Which types of cubic operator raise the lower bound

Example 1: silylamine with its N–H4 bond stretched to 1.30 Å, in 6-31G

Silylamine (H₅NSi, SMILES N[SiH3]), with its N–H4 bond stretched from 1.01 to 1.30 Å. Its nuclei are fixed at these points, in Å:
N 0.076 −0.028 −1.135
Si −0.002 −0.001 0.586
H3 −0.26 −0.844 −1.621
H4 −0.268 1.039 −1.792
H5 0.638 −1.243 1.012
H6 −1.358 0.064 1.155
H7 0.74 1.195 0.978
We keep 14 electrons in 26 localized RHF/6-31G orbitals, and freeze 12 core electrons. Filled in Hartree–Fock: 1 = sp(N), 2 = σ(N–Si), 3 = σ(N–H3), 4 = σ(N–H4), 5 = σ(Si–H5), 6 = σ(Si–H6), 7 = σ(Si–H7). Empty: 8 = σ*(N–Si), 9 = σ*(N–H3), 10 = σ*(N–H4), 11 = σ*(Si–H5), 12 = σ*(Si–H6), 13 = σ*(Si–H7). Outer (empty, and beyond the valence shells): 14–17 = s, px, py, pz on N; 18–21 = s, px, py, pz on Si; 22 = s on H3; 23 = s on H4; 24 = s on H5; 25 = s on H6; 26 = s on H7.

H is the Hamiltonian in these orbitals, defined by its integrals rounded to doubles, and E₀ is its lowest singlet energy, in this finite basis and not the continuum. Energies are in millihartree, measured from the Hartree–Fock energy, rounded to −346.15777 hartree. Hartree–Fock means the solution that our iterations reach, which need not be the lowest. Bounds are proved, rounding errors included, and other numbers are only computed. The bounds are rounded outwards, and the windows between them come from the printed numbers, as do percentages. A solve can stop short of its optimum, usually by under 0.1 millihartree, so two solves of the same program can differ slightly.

A lower bound L comes from a semidefinite program that writes H − L as a sum of squares, plus terms that vanish at this electron number and spin. The P, Q and G conditions supply the squares O†O in which O is a sum of terms a_p a_q (P), of terms a†_p a†_q (Q), or of terms a†_p a_q and a constant (G). The T2′ condition supplies (C + u)†(C + u) + (C + v)(C + v)†, whose three-body parts cancel. Here C is a sum of cubic terms a†_p a_q a_r, and u and v are sums of single annihilators. We use the doublet part of T2′, in which C has spin ½ and is a sum of terms E_pq a_r, where E_pq = a†_p↑ a_q↑ + a†_p↓ a_q↓. The dual program minimizes the energy over one- and two-electron density matrices that give the vanishing terms a zero mean and no allowed square a negative one. No real state need have these relaxed density matrices. A square's mean is a quadratic form in its coefficients, so each condition says that this form's matrix has no negative eigenvalue. To write it, we normal-order the terms with respect to Hartree–Fock, and count distinct products of spin-orbital operators as orthonormal.

An upper bound comes from a trial state, for which we try two or more choices of orbitals and starting point, suggested by a rough solve with T2′, and keep the most promising. Apart from the bound, we compute the state's second-order perturbation correction, from a random sample of its terms if there are too many to sum.

A selected-CI trial state of about 500,000 determinants in localized orbitals gives E₀ ≤ −205.4, and second-order perturbation theory would lower its energy by 1.9. P, Q and G give E₀ ≥ −265.9, so the window between the bounds is 60.5 wide.

The whole T2′ matrix has rows for 26³ = 17576 index triples pqr. It gives E₀ ≥ −209.1, a window of 3.7. We now build it up by type, with u and v ranging over all orbitals. We sort the orbitals into classes: f = 1–7 (filled); e = 8–13 (empty valence); o = 14–26 (outer). A pattern such as o†fo stands for the terms a†_p a_q a_r with p in o, one of q and r in f and the other in o. Each round tries adding each of several patterns, and keeps the one that gains most per new triple. We stop after 11 rounds, or sooner if we have 94% of the whole matrix's gain or fewer than three candidates.

Before trying a change, we find the lowest and the fifth-lowest eigenvalue of the enlarged T2′ matrix at the present relaxed density matrices, in thousandths. A negative eigenvalue is a violation, and any above −0.05 is shown as 0.

We consider the patterns with a class for every index. A round's candidates are those that hold under 45% of all triples and would add something, counting as one any that would add the same triples. If that makes 20 or more, we cut them down to those that would add at least 10% to our triples, or at least 2% of all triples. If there are more than twelve candidates, we make a quick estimate of the lowest eigenvalue with each, and try the seven with the lowest ratio of that to (new triples)^0.6, and four others at random.

Round 1. We try 11 of the 18 candidates.
pattern | new triples | lowest eigenvalue | fifth
f†ff | 343 | −2.9 | −1.3
f†fe | 588 | −7.0 | −5.5
f†ee | 252 | −9.4 | −4.1
f†eo | 1092 | 0 | 0
e†ff | 294 | −13.9 | −5.5
e†fe | 504 | −6.5 | −4.7
e†ee | 216 | −1.9 | −0.9
e†eo | 936 | 0 | 0
e†oo | 1014 | 0 | 0
o†ff | 637 | −0.6 | 0
o†fo | 2366 | −0.3 | −0.1
Gains (here and below, from the unrounded bounds), largest first: e†ff 6.1, f†fe 2.7, e†fe 1.9, f†ee 1.8, f†ff 0.11, o†ff 0.05, e†ee 0.02, o†fo 0.01, f†eo 0.00, e†eo 0.00, e†oo 0.00.
We add e†ff, which makes 294 triples and gives E₀ ≥ −259.8, a window of 54.4.

Round 2, with e†ff. We try 11 of the 17 candidates.
pattern | new triples | lowest eigenvalue | fifth
f†ff | 343 | −4.6 | −2.4
f†fe | 588 | −9.0 | −7.0
f†ee | 252 | −1.5 | 0
e†fe | 504 | −5.0 | −3.5
e†ee | 216 | −7.2 | −3.8
e†oo | 1014 | −0.3 | −0.2
o†ff | 637 | −8.4 | −4.4
o†fe | 1092 | −2.5 | −1.4
o†fo | 2366 | −1.6 | −1.0
o†ee | 468 | −2.7 | −1.8
o†eo | 2028 | −3.8 | −2.8
Gains, largest first: o†ff 12.9, f†fe 7.8, o†eo 3.4, e†fe 2.0, f†ff 1.9, o†ee 1.8, e†ee 1.7, o†fe 1.1, o†fo 1.1, e†oo 0.17, f†ee 0.10.
We add o†ff, which makes 931 triples and gives E₀ ≥ −246.9, a window of 41.5.

Round 3, with e†ff and o†ff. We try 11 of the 16 candidates.
pattern | new triples | lowest eigenvalue | fifth
f†ff | 343 | −6.7 | −3.4
f†fe | 588 | −10.0 | −7.4
f†fo | 1274 | −1.9 | −1.3
f†ee | 252 | −1.2 | −0.1
f†eo | 1092 | −0.1 | 0
e†fe | 504 | −5.9 | −4.4
e†fo | 1092 | −1.9 | −1.2
e†ee | 216 | −7.9 | −4.2
o†fe | 1092 | −3.5 | −1.9
o†ee | 468 | −2.0 | −1.3
o†oo | 2197 | −0.7 | −0.5
Gains, largest first: f†fe 7.9, f†ff 4.5, e†fe 3.9, o†fe 2.9, f†fo 2.3, e†ee 2.2, e†fo 1.3, o†ee 0.91, o†oo 0.86, f†ee 0.32, f†eo 0.12.
We add f†fe, which makes 1519 triples and gives E₀ ≥ −239.0, a window of 33.6.

Round 4, with e†ff, o†ff and f†fe. We try 11 of the 15 candidates.
pattern | new triples | lowest eigenvalue | fifth
f†ff | 343 | −3.1 | −1.7
f†fo | 1274 | −1.7 | −1.1
f†ee | 252 | −3.0 | −0.3
e†fe | 504 | −2.8 | −1.9
e†ee | 216 | −2.2 | −1.2
e†eo | 936 | −0.9 | −0.7
e†oo | 1014 | −0.7 | −0.2
o†fe | 1092 | −2.2 | −1.6
o†ee | 468 | −1.3 | −0.9
o†eo | 2028 | −1.8 | −1.5
o†oo | 2197 | −1.0 | −0.7
Gains, largest first: f†fo 3.3, e†fe 3.3, o†fe 3.3, f†ff 3.2, o†eo 3.2, e†eo 1.4, e†ee 1.3, o†oo 1.1, o†ee 1.0, e†oo 0.60, f†ee 0.45.
We add f†ff, which makes 1862 triples and gives E₀ ≥ −235.8, a window of 30.4.

Round 5, with e†ff, o†ff, f†fe and f†ff. We try 11 of the 14 candidates.
pattern | new triples | lowest eigenvalue | fifth
f†fo | 1274 | −1.6 | −1.0
f†ee | 252 | −3.1 | −0.4
f†eo | 1092 | −1.7 | −0.2
f†oo | 1183 | −0.3 | 0
e†fe | 504 | −2.9 | −2.2
e†fo | 1092 | −1.3 | −0.9
e†ee | 216 | −1.7 | −1.1
e†oo | 1014 | −0.7 | −0.2
o†fe | 1092 | −2.7 | −1.9
o†ee | 468 | −1.1 | −0.8
o†oo | 2197 | −1.0 | −0.7
Gains, largest first: e†fe 4.7, o†fe 4.1, f†fo 3.0, e†fo 1.7, e†ee 1.3, o†oo 1.2, o†ee 1.0, f†ee 0.99, f†eo 0.70, e†oo 0.64, f†oo 0.16.
We add e†fe, which makes 2366 triples and gives E₀ ≥ −231.1, a window of 25.7.

Round 6, with e†ff, o†ff, f†fe, f†ff and e†fe. We try 11 of the 13 candidates.
pattern | new triples | lowest eigenvalue | fifth
f†ee | 252 | −1.9 | −1.0
f†eo | 1092 | −2.2 | −1.1
f†oo | 1183 | −1.4 | −0.9
e†fo | 1092 | −2.4 | −1.6
e†ee | 216 | −1.4 | −0.6
e†eo | 936 | −0.8 | −0.5
e†oo | 1014 | −0.7 | −0.5
o†fe | 1092 | −2.9 | −1.3
o†fo | 2366 | −2.9 | −2.2
o†ee | 468 | −1.0 | −0.7
o†oo | 2197 | −1.2 | −0.6
Gains, largest first: o†fo 5.5, e†fo 4.2, o†fe 4.0, f†eo 2.3, f†ee 1.7, f†oo 1.6, o†oo 1.6, e†eo 1.1, e†ee 1.0, e†oo 0.79, o†ee 0.73.
We add f†ee, which makes 2618 triples and gives E₀ ≥ −229.4, a window of 24.0.

Round 7, with e†ff, o†ff, f†fe, f†ff, e†fe and f†ee.
pattern | new triples | lowest eigenvalue | fifth
f†fo | 1274 | −1.3 | −0.6
f†eo | 1092 | −4.2 | −1.9
f†oo | 1183 | −2.3 | −1.5
e†fo | 1092 | −3.0 | −2.0
e†ee | 216 | −1.0 | −0.3
e†eo | 936 | −0.6 | −0.3
e†oo | 1014 | −0.8 | −0.5
o†fe | 1092 | −2.9 | −1.3
o†fo | 2366 | −3.4 | −2.6
o†ee | 468 | −0.9 | −0.6
o†eo | 2028 | −1.6 | −1.3
o†oo | 2197 | −1.4 | −0.7
Gains, largest first: o†fo 7.4, e†fo 5.1, f†eo 4.3, o†fe 4.0, f†oo 2.7, f†fo 2.5, o†eo 2.4, o†oo 1.8, e†oo 0.83, e†eo 0.77, e†ee 0.58, o†ee 0.57.
We add e†fo, which makes 3710 triples and gives E₀ ≥ −224.3, a window of 18.9.

Round 8, with e†ff, o†ff, f†fe, f†ff, e†fe, f†ee and e†fo.
pattern | new triples | lowest eigenvalue | fifth
f†fo | 1274 | −1.0 | −0.4
f†eo | 1092 | −2.0 | −0.6
f†oo | 1183 | −1.7 | −0.9
e†ee | 216 | −1.0 | −0.4
e†eo | 936 | −0.3 | −0.2
e†oo | 1014 | −0.7 | −0.4
o†fe | 1092 | −2.4 | −1.2
o†fo | 2366 | −2.8 | −1.8
o†ee | 468 | −0.8 | −0.5
o†eo | 2028 | −1.2 | −0.7
o†oo | 2197 | −0.9 | −0.5
Gains, largest first: o†fo 6.2, o†fe 3.6, f†oo 2.6, f†eo 2.4, f†fo 2.1, o†eo 1.6, o†oo 1.6, e†oo 0.86, e†eo 0.63, e†ee 0.60, o†ee 0.51.
We add o†fe, which makes 4802 triples and gives E₀ ≥ −220.7, a window of 15.3.

Round 9, with e†ff, o†ff, f†fe, f†ff, e†fe, f†ee, e†fo and o†fe.
pattern | new triples | lowest eigenvalue | fifth
f†fo | 1274 | −1.0 | −0.4
f†eo | 1092 | −1.7 | −0.7
f†oo | 1183 | −1.7 | −0.8
e†ee | 216 | −0.7 | −0.3
e†eo | 936 | −0.4 | −0.2
e†oo | 1014 | −0.2 | −0.1
o†fo | 2366 | −2.8 | −1.9
o†ee | 468 | −1.1 | −0.6
o†eo | 2028 | −1.2 | −0.8
o†oo | 2197 | −0.7 | −0.5
Gains, largest first: o†fo 6.2, f†oo 2.4, f†fo 1.9, f†eo 1.9, o†eo 1.6, o†oo 0.99, o†ee 0.66, e†eo 0.64, e†ee 0.63, e†oo 0.40.
We add e†ee, which makes 5018 triples and gives E₀ ≥ −220.1, a window of 14.7.

Round 10, with e†ff, o†ff, f†fe, f†ff, e†fe, f†ee, e†fo, o†fe and e†ee.
pattern | new triples | lowest eigenvalue | fifth
f†fo | 1274 | −1.0 | −0.4
f†eo | 1092 | −1.4 | −0.6
f†oo | 1183 | −1.6 | −0.8
e†eo | 936 | −0.4 | −0.1
e†oo | 1014 | −0.2 | −0.1
o†fo | 2366 | −2.8 | −1.9
o†ee | 468 | −0.8 | −0.5
o†eo | 2028 | −1.2 | −1.0
o†oo | 2197 | −0.8 | −0.5
Gains, largest first: o†fo 6.0, f†oo 2.3, f†fo 1.9, o†eo 1.9, f†eo 1.8, o†oo 1.1, e†eo 0.59, o†ee 0.53, e†oo 0.38.
We add o†fo, which makes 7384 triples and gives E₀ ≥ −214.1, a window of 8.7.

Round 11, with e†ff, o†ff, f†fe, f†ff, e†fe, f†ee, e†fo, o†fe, e†ee and o†fo.
pattern | new triples | lowest eigenvalue | fifth
f†fo | 1274 | −0.3 | −0.1
f†eo | 1092 | −1.3 | −0.5
f†oo | 1183 | −0.5 | −0.3
e†eo | 936 | −0.2 | 0
e†oo | 1014 | −0.1 | 0
o†ee | 468 | −0.6 | −0.2
o†eo | 2028 | −0.7 | −0.4
o†oo | 2197 | −0.5 | −0.3
Gains, largest first: f†eo 2.3, f†fo 0.96, o†eo 0.85, f†oo 0.73, o†oo 0.59, o†ee 0.45, e†eo 0.35, e†oo 0.22.
We add f†eo, which makes 8476 triples and gives E₀ ≥ −211.9, a window of 6.5.

So 48% of the triples gain 54.0 of the possible 56.8, or 95%.

Example 2: iminoborane with its B–N–H4 angle at 95°, in 6-31G

The definitions and methods carry over from above, with every symbol now referring to this example.

Iminoborane (BH₂N, SMILES B=N), with its B–N–H4 angle set to 95°. Its nuclei are fixed at these points, in Å:
B −0.148 0.62 0
N 0.005 −0.611 0
H3 −0.288 1.751 0
H4 0.994 −0.575 0
We keep 10 electrons in 20 localized RHF/6-31G orbitals, and freeze 4 core electrons. Filled in Hartree–Fock: 1 = σ(B–N), 2 = πz(B–N), 3 = σ(B–H3), 4 = sp(N), 5 = σ(N–H4). Empty: 6 = π*(B–N), 7 = πz*(B–N), 8 = σ*(B–N), 9 = σ*(B–H3), 10 = σ*(N–H4). Outer (empty, and beyond the valence shells): 11–14 = s, px, py, pz on B; 15–18 = s, px, py, pz on N; 19 = s on H3; 20 = s on H4.

Energies are in millihartree, measured from the Hartree–Fock energy, rounded to −80.21133 hartree.

A selected-CI trial state of about 1.7 million determinants in localized orbitals gives E₀ ≤ −187.3, and second-order perturbation theory would lower its energy by 0.07. P, Q and G give E₀ ≥ −230.2, so the window between the bounds is 42.9 wide.

The whole T2′ matrix has rows for 20³ = 8000 index triples pqr. It gives E₀ ≥ −188.8, a window of 1.5. We now build it up by type, with u and v ranging over all orbitals. We sort the orbitals into classes: f = 1–5 (filled); e = 6–10 (empty valence); o = 11–20 (outer). Each round tries adding each of several patterns, and keeps the one that gains most.

We consider the patterns with a class for every index. If there are more than twelve candidates, we make a quick estimate of the lowest eigenvalue with each, and try the seven with the lowest estimates, and four others at random.

Round 1. We try 11 of the 18 candidates.
pattern | new triples | lowest eigenvalue | fifth
f†ff | 125 | −4.8 | −0.1
f†fe | 250 | −7.2 | −5.3
f†ee | 125 | −5.4 | 0
f†oo | 500 | 0 | 0
e†ff | 125 | −7.7 | −0.1
e†fe | 250 | −5.4 | −3.6
e†ee | 125 | −1.0 | 0
e†oo | 500 | 0 | 0
o†ff | 250 | −0.2 | 0
o†fe | 500 | −0.1 | 0
o†eo | 1000 | 0 | 0
Gains (here and below, from the unrounded bounds), largest first: e†ff 3.1, f†fe 1.9, e†fe 1.7, f†ee 0.63, f†ff 0.14, o†ff 0.01, f†oo 0.00, e†ee 0.00, e†oo 0.00, o†fe 0.00, o†eo 0.00.
We add e†ff, which makes 125 triples and gives E₀ ≥ −227.2, a window of 39.9.

Round 2, with e†ff. We try 11 of the 17 candidates.
pattern | new triples | lowest eigenvalue | fifth
f†ff | 125 | −3.4 | −1.5
f†fe | 250 | −7.8 | −5.3
f†eo | 500 | −0.1 | 0
f†oo | 500 | 0 | 0
e†fe | 250 | −4.2 | −3.3
e†fo | 500 | −1.0 | −0.2
e†ee | 125 | −4.3 | −0.5
e†eo | 500 | −1.0 | −0.3
o†ff | 250 | −4.1 | −2.5
o†ee | 250 | −1.8 | −1.0
o†eo | 1000 | −2.6 | −1.1
Gains, largest first: o†ff 7.9, f†fe 5.0, e†fe 2.4, o†eo 2.3, f†ff 1.9, o†ee 1.5, e†ee 1.2, e†fo 0.47, e†eo 0.44, f†eo 0.03, f†oo 0.01.
We add o†ff, which makes 375 triples and gives E₀ ≥ −219.3, a window of 32.0.

Round 3, with e†ff and o†ff. We try 11 of the 16 candidates.
pattern | new triples | lowest eigenvalue | fifth
f†ff | 125 | −4.6 | −2.3
f†fe | 250 | −7.5 | −5.5
f†fo | 500 | −0.9 | −0.5
f†ee | 125 | −0.9 | 0
e†fe | 250 | −5.5 | −3.5
e†fo | 500 | −1.1 | −0.4
e†ee | 125 | −5.0 | −0.7
e†oo | 500 | −0.2 | −0.1
o†fe | 500 | −2.5 | −1.0
o†ee | 250 | −1.2 | −0.4
o†eo | 1000 | −1.6 | −0.7
Gains, largest first: f†fe 6.1, e†fe 4.8, f†ff 4.1, o†fe 3.1, e†ee 1.8, o†eo 1.5, f†fo 1.3, e†fo 1.1, o†ee 0.86, e†oo 0.22, f†ee 0.20.
We add f†fe, which makes 625 triples and gives E₀ ≥ −213.2, a window of 25.9.

Round 4, with e†ff, o†ff and f†fe. We try 11 of the 15 candidates.
pattern | new triples | lowest eigenvalue | fifth
f†ff | 125 | −2.9 | −1.4
f†fo | 500 | −1.1 | −0.6
f†ee | 125 | −3.1 | −0.1
e†fe | 250 | −3.3 | −1.9
e†fo | 500 | −0.7 | −0.4
e†ee | 125 | −2.4 | −1.3
e†eo | 500 | −0.6 | −0.4
o†fe | 500 | −1.9 | −1.0
o†fo | 1000 | −1.0 | −0.5
o†eo | 1000 | −1.3 | −0.8
o†oo | 1000 | −0.5 | −0.2
Gains, largest first: e†fe 3.9, o†fe 3.4, f†ff 3.1, o†eo 1.8, f†fo 1.7, o†fo 1.4, e†fo 1.2, e†ee 1.1, e†eo 0.99, o†oo 0.79, f†ee 0.45.
We add e†fe, which makes 875 triples and gives E₀ ≥ −209.3, a window of 22.0.

Round 5, with e†ff, o†ff, f†fe and e†fe. We try 11 of the 14 candidates.
pattern | new triples | lowest eigenvalue | fifth
f†ff | 125 | −2.9 | −2.0
f†ee | 125 | −2.1 | −0.2
f†eo | 500 | −1.7 | −0.1
f†oo | 500 | −1.5 | 0
e†fo | 500 | −1.9 | −0.6
e†ee | 125 | −2.4 | −1.0
e†eo | 500 | −0.5 | −0.3
e†oo | 500 | −0.5 | −0.1
o†fe | 500 | −1.7 | −0.8
o†fo | 1000 | −2.6 | −0.9
o†ee | 250 | −1.3 | −0.6
Gains, largest first: o†fo 3.9, f†ff 3.9, o†fe 3.2, e†fo 2.2, e†ee 1.2, e†eo 0.95, o†ee 0.92, f†eo 0.91, f†oo 0.83, f†ee 0.81, e†oo 0.36.
We add o†fo, which makes 1875 triples and gives E₀ ≥ −205.4, a window of 18.1.

Round 6, with e†ff, o†ff, f†fe, e†fe and o†fo. We try 11 of the 13 candidates.
pattern | new triples | lowest eigenvalue | fifth
f†ff | 125 | −2.5 | −1.5
f†fo | 500 | −0.8 | −0.3
f†ee | 125 | −3.1 | −0.2
f†eo | 500 | −1.1 | −0.1
e†fo | 500 | −1.0 | −0.5
e†ee | 125 | −1.8 | −0.5
e†eo | 500 | −0.4 | −0.3
o†fe | 500 | −1.5 | −0.7
o†ee | 250 | −1.1 | −0.5
o†eo | 1000 | −1.2 | −0.8
o†oo | 1000 | −0.6 | −0.2
Gains, largest first: o†fe 3.9, f†ff 3.8, f†ee 2.9, e†fo 2.0, f†fo 1.6, o†eo 1.5, f†eo 1.3, e†ee 0.95, o†oo 0.93, o†ee 0.88, e†eo 0.83.
We add o†fe, which makes 2375 triples and gives E₀ ≥ −201.5, a window of 14.2.

Round 7, with e†ff, o†ff, f†fe, e†fe, o†fo and o†fe.
pattern | new triples | lowest eigenvalue | fifth
f†ff | 125 | −2.8 | −1.6
f†fo | 500 | −0.7 | −0.2
f†ee | 125 | −2.6 | −0.3
f†eo | 500 | −0.8 | −0.1
f†oo | 500 | −0.3 | −0.1
e†fo | 500 | −0.9 | −0.5
e†ee | 125 | −1.6 | −0.3
e†eo | 500 | −0.3 | −0.2
e†oo | 500 | −0.2 | −0.1
o†ee | 250 | −1.0 | −0.6
o†eo | 1000 | −1.2 | −0.7
o†oo | 1000 | −0.5 | −0.3
Gains, largest first: f†ff 4.1, f†ee 2.6, e†fo 1.7, f†fo 1.4, o†eo 1.4, f†eo 1.1, o†ee 1.0, e†ee 0.96, e†eo 0.76, o†oo 0.62, f†oo 0.36, e†oo 0.33.
We add f†ff, which makes 2500 triples and gives E₀ ≥ −197.5, a window of 10.2.

Round 8, with e†ff, o†ff, f†fe, e†fe, o†fo, o†fe and f†ff.
pattern | new triples | lowest eigenvalue | fifth
f†fo | 500 | −0.3 | −0.1
f†ee | 125 | −2.7 | −1.0
f†eo | 500 | −1.0 | −0.2
f†oo | 500 | −0.4 | −0.1
e†fo | 500 | −1.1 | −0.5
e†ee | 125 | −1.5 | −0.2
e†eo | 500 | −0.3 | −0.2
e†oo | 500 | −0.1 | −0.1
o†ee | 250 | −0.9 | −0.5
o†eo | 1000 | −1.2 | −0.5
o†oo | 1000 | −0.5 | −0.3
Gains, largest first: f†ee 2.2, e†fo 1.9, f†eo 1.3, o†eo 1.1, f†fo 0.94, o†ee 0.90, e†ee 0.79, e†eo 0.63, o†oo 0.55, f†oo 0.36, e†oo 0.31.
We add f†ee, which makes 2625 triples and gives E₀ ≥ −195.3, a window of 8.0.

Round 9, with e†ff, o†ff, f†fe, e†fe, o†fo, o†fe, f†ff and f†ee.
pattern | new triples | lowest eigenvalue | fifth
f†fo | 500 | −0.2 | −0.1
f†eo | 500 | −1.5 | −0.5
f†oo | 500 | −0.3 | −0.1
e†fo | 500 | −1.3 | −0.6
e†ee | 125 | −0.5 | −0.2
e†eo | 500 | −0.2 | −0.1
e†oo | 500 | −0.2 | −0.1
o†ee | 250 | −0.9 | −0.4
o†eo | 1000 | −0.7 | −0.3
o†oo | 1000 | −0.6 | −0.3
Gains, largest first: e†fo 2.3, f†eo 2.2, o†eo 0.93, o†ee 0.88, f†fo 0.78, o†oo 0.66, e†ee 0.54, e†eo 0.44, f†oo 0.43, e†oo 0.33.
We add e†fo, which makes 3125 triples and gives E₀ ≥ −192.9, a window of 5.6.

Round 10, with e†ff, o†ff, f†fe, e†fe, o†fo, o†fe, f†ff, f†ee and e†fo.
pattern | new triples | lowest eigenvalue | fifth
f†fo | 500 | −0.2 | 0
f†eo | 500 | −0.9 | −0.5
f†oo | 500 | −0.3 | −0.1
e†ee | 125 | −0.4 | −0.1
e†eo | 500 | −0.1 | −0.1
e†oo | 500 | −0.1 | 0
o†ee | 250 | −0.7 | −0.3
o†eo | 1000 | −0.5 | −0.2
o†oo | 1000 | −0.4 | −0.2
Gains, largest first: f†eo 1.4, o†eo 0.73, o†ee 0.58, f†fo 0.55, e†ee 0.49, f†oo 0.43, e†eo 0.43, o†oo 0.42, e†oo 0.23.
We add f†eo, which makes 3625 triples and gives E₀ ≥ −191.6, a window of 4.3.

Round 11, with e†ff, o†ff, f†fe, e†fe, o†fo, o†fe, f†ff, f†ee, e†fo and f†eo.
pattern | new triples | lowest eigenvalue | fifth
f†fo | 500 | −0.1 | −0.1
f†oo | 500 | −0.5 | −0.2
e†ee | 125 | −0.4 | −0.1
e†eo | 500 | −0.2 | −0.1
e†oo | 500 | −0.1 | 0
o†ee | 250 | −0.5 | −0.2
o†eo | 1000 | −0.3 | −0.2
o†oo | 1000 | −0.2 | −0.1
Gains, largest first: f†oo 0.67, o†eo 0.62, o†ee 0.49, e†ee 0.45, e†eo 0.41, f†fo 0.36, o†oo 0.31, e†oo 0.17.
We add f†oo, which makes 4125 triples and gives E₀ ≥ −190.9, a window of 3.6.

So 52% of the triples gain 39.3 of the possible 41.4, or 95%.

Example 3: nitrosamine with its H4–N1–N2–O dihedral at 90°, in 6-31G

The definitions and methods carry over from above, with every symbol now referring to this example.

Nitrosamine (H₂N₂O, SMILES NN=O, with its heavy atoms numbered from the left), turned about its N1–N2 bond so that the dihedral H4–N1–N2–O is 90° (from 0°). Its nuclei are fixed at these points, in Å:
N1 0.16 0.207 −0.987
N2 0.261 −0.401 0.164
O −0.397 0.061 1.08
H4 0.777 0.977 −1.255
H5 −0.556 −0.106 −1.622
We keep 18 electrons in 28 localized RHF/6-31G orbitals, and freeze 6 core electrons. Filled in Hartree–Fock: 1 = p(N1), 2 = σ(N1–N2), 3 = σ(N1–H4), 4 = σ(N1–H5), 5 = sp(N2), 6 = σ(N2–O), 7 = π(N2–O), 8 = s(O), 9 = p(O). Empty: 10 = σ*(N1–N2), 11 = σ*(N1–H4), 12 = σ*(N1–H5), 13 = σ*(N2–O), 14 = π*(N2–O). Outer (empty, and beyond the valence shells): 15–18 = s, px, py, pz on N1; 19–22 = s, px, py, pz on N2; 23–26 = s, px, py, pz on O; 27 = s on H4; 28 = s on H5.

Energies are in millihartree, measured from the Hartree–Fock energy, rounded to −184.67475 hartree.

A selected-CI trial state of about 1 million determinants in localized orbitals gives E₀ ≤ −363.2, and second-order perturbation theory would lower its energy by 6.6. P, Q and G give E₀ ≥ −481.9, so the window between the bounds is 118.7 wide.

The whole T2′ matrix has rows for 28³ = 21952 index triples pqr. It gives E₀ ≥ −373.7, a window of 10.5. We now build it up by type, with u and v ranging over all orbitals. We sort the orbitals into classes: n = 1, 5, 8, 9 (filled, on one atom); f = 2–4, 6, 7 (other filled); e = 10–14 (empty valence); o = 15–28 (outer). A pattern such as o†no stands for the terms a†_p a_q a_r with p in o, one of q and r in n and the other in o, and ∗ is any orbital. Each round tries adding each of several patterns, and keeps the one that gains most per new triple.

We consider the patterns with at most one ∗ and, since their lowest eigenvalues all look small beside the whole matrix's gain, also those with two ∗. If there are more than twelve candidates, we make a quick estimate of the lowest eigenvalue with each, and try the seven with the lowest ratio of that to (new triples)^0.6, and four others at random.

Round 1. We try 11 of the 72 candidates.
pattern | new triples | lowest eigenvalue | fifth
n†fe | 200 | −2.4 | −0.1
n†f∗ | 1020 | −3.6 | −1.3
n†oo | 784 | 0 | 0
f†fe | 250 | −3.4 | −2.7
f†fo | 700 | −1.3 | 0
e†fe | 250 | −3.5 | −2.0
e†eo | 700 | 0 | 0
∗†ee | 700 | −5.9 | −0.1
f†∗∗ | 3920 | −14.8 | −9.5
e†∗∗ | 3920 | −16.9 | −9.2
∗†e∗ | 7140 | −24.1 | −15.4
Gains (here and below, from the unrounded bounds), largest first: ∗†e∗ 39.7, e†∗∗ 13.3, f†∗∗ 11.2, ∗†ee 0.81, f†fe 0.40, e†fe 0.33, n†f∗ 0.22, n†fe 0.06, f†fo 0.03, n†oo 0.00, e†eo 0.00.
We add ∗†e∗, which makes 7140 triples and gives E₀ ≥ −442.2, a window of 79.0.

Round 2, with ∗†e∗. We try 11 of the 36 candidates.
pattern | new triples | lowest eigenvalue | fifth
n†n∗ | 672 | −7.9 | −3.9
n†f∗ | 820 | −8.8 | −2.6
n†oo | 784 | −5.8 | −2.3
n†o∗ | 1792 | −7.4 | −3.8
f†fo | 700 | −1.7 | −1.1
f†oo | 980 | −4.1 | −2.8
o†fo | 1960 | −5.9 | −3.2
∗†nn | 448 | −5.5 | −3.1
∗†nf | 1120 | −8.6 | −3.2
∗†ff | 700 | −5.2 | −2.4
n†∗∗ | 2116 | −11.8 | −6.4
Gains, largest first: n†∗∗ 19.1, o†fo 15.5, n†o∗ 15.3, f†oo 9.4, ∗†nf 9.4, n†oo 9.1, ∗†ff 8.9, ∗†nn 8.1, n†n∗ 7.6, n†f∗ 6.2, f†fo 3.0.
We add ∗†nn, which makes 7588 triples and gives E₀ ≥ −434.1, a window of 70.9.

Round 3, with ∗†e∗ and ∗†nn. We try 11 of the 35 candidates.
pattern | new triples | lowest eigenvalue | fifth
n†n∗ | 608 | −7.3 | −2.4
n†f∗ | 820 | −7.6 | −2.0
n†oo | 784 | −4.8 | −2.0
f†fo | 700 | −2.0 | −1.1
f†oo | 980 | −3.7 | −2.8
e†f∗ | 1025 | −5.8 | −2.1
∗†nf | 1120 | −7.8 | −3.8
∗†ff | 700 | −5.0 | −2.4
∗†fo | 3920 | −7.2 | −4.1
n†∗∗ | 2052 | −11.0 | −4.0
∗†n∗ | 4256 | −11.0 | −6.4
Gains, largest first: ∗†n∗ 33.1, ∗†fo 22.3, ∗†nf 17.8, n†∗∗ 15.9, e†f∗ 11.4, f†oo 9.5, ∗†ff 9.3, n†oo 8.0, n†f∗ 6.3, n†n∗ 5.0, f†fo 3.6.
We add ∗†nf, which makes 8708 triples and gives E₀ ≥ −416.3, a window of 53.1.

Round 4, with ∗†e∗, ∗†nn and ∗†nf. We try 11 of the 28 candidates.
pattern | new triples | lowest eigenvalue | fifth
n†fo | 560 | −0.6 | −0.4
n†oo | 784 | −3.1 | −0.9
f†f∗ | 825 | −2.8 | −1.6
f†oo | 980 | −4.1 | −2.5
f†o∗ | 2240 | −5.0 | −3.3
e†fo | 700 | −1.6 | −1.1
o†no | 1568 | −4.2 | −2.2
o†f∗ | 2310 | −4.2 | −2.6
∗†ff | 700 | −4.1 | −2.8
f†∗∗ | 2365 | −6.2 | −4.1
e†∗∗ | 2365 | −3.2 | −1.8
Gains, largest first: ∗†ff 20.3, o†f∗ 18.9, f†∗∗ 13.7, f†o∗ 12.8, o†no 12.4, e†∗∗ 10.9, f†oo 8.7, f†f∗ 5.6, n†oo 5.3, e†fo 5.0, n†fo 2.3.
We add ∗†ff, which makes 9408 triples and gives E₀ ≥ −396.0, a window of 32.8.

Round 5, with ∗†e∗, ∗†nn, ∗†nf and ∗†ff. We try 11 of the 19 candidates.
pattern | new triples | lowest eigenvalue | fifth
n†no | 448 | −1.1 | −0.3
n†fo | 560 | −0.4 | −0.2
n†oo | 784 | −2.8 | −0.9
n†o∗ | 1792 | −3.0 | −1.2
f†fo | 700 | −0.2 | −0.2
f†oo | 980 | −1.4 | −1.0
o†no | 1568 | −3.7 | −2.1
o†fo | 1960 | −2.3 | −1.5
o†o∗ | 6272 | −4.5 | −2.7
∗†no | 3136 | −4.0 | −2.4
∗†oo | 5488 | −4.9 | −2.2
Gains, largest first: o†o∗ 17.1, ∗†no 13.6, ∗†oo 13.2, o†no 11.0, o†fo 9.2, n†o∗ 7.9, n†oo 5.2, f†oo 4.5, n†no 1.9, n†fo 1.0, f†fo 0.86.
We add o†no, which makes 10976 triples and gives E₀ ≥ −384.9, a window of 21.7.

Round 6, with ∗†e∗, ∗†nn, ∗†nf, ∗†ff and o†no. We try 11 of the 18 candidates.
pattern | new triples | lowest eigenvalue | fifth
n†no | 448 | −0.7 | −0.1
n†fo | 560 | −0.2 | −0.1
n†oo | 784 | −0.9 | −0.3
f†no | 560 | −0.1 | −0.1
f†oo | 980 | −1.1 | −0.2
e†oo | 980 | −0.1 | 0
o†fo | 1960 | −1.6 | −1.1
o†oo | 2744 | −1.4 | −0.6
o†o∗ | 4704 | −1.8 | −1.4
∗†no | 1568 | −1.0 | −0.5
∗†fo | 3920 | −1.8 | −1.2
Gains, largest first: ∗†fo 7.1, o†o∗ 6.0, o†fo 5.4, f†oo 2.6, ∗†no 2.6, n†oo 1.5, o†oo 1.3, n†no 1.1, n†fo 0.63, f†no 0.50, e†oo 0.27.
We add o†fo, which makes 12936 triples and gives E₀ ≥ −379.5, a window of 16.3.

So 59% of the triples gain 102.4 of the possible 108.2, or 95%.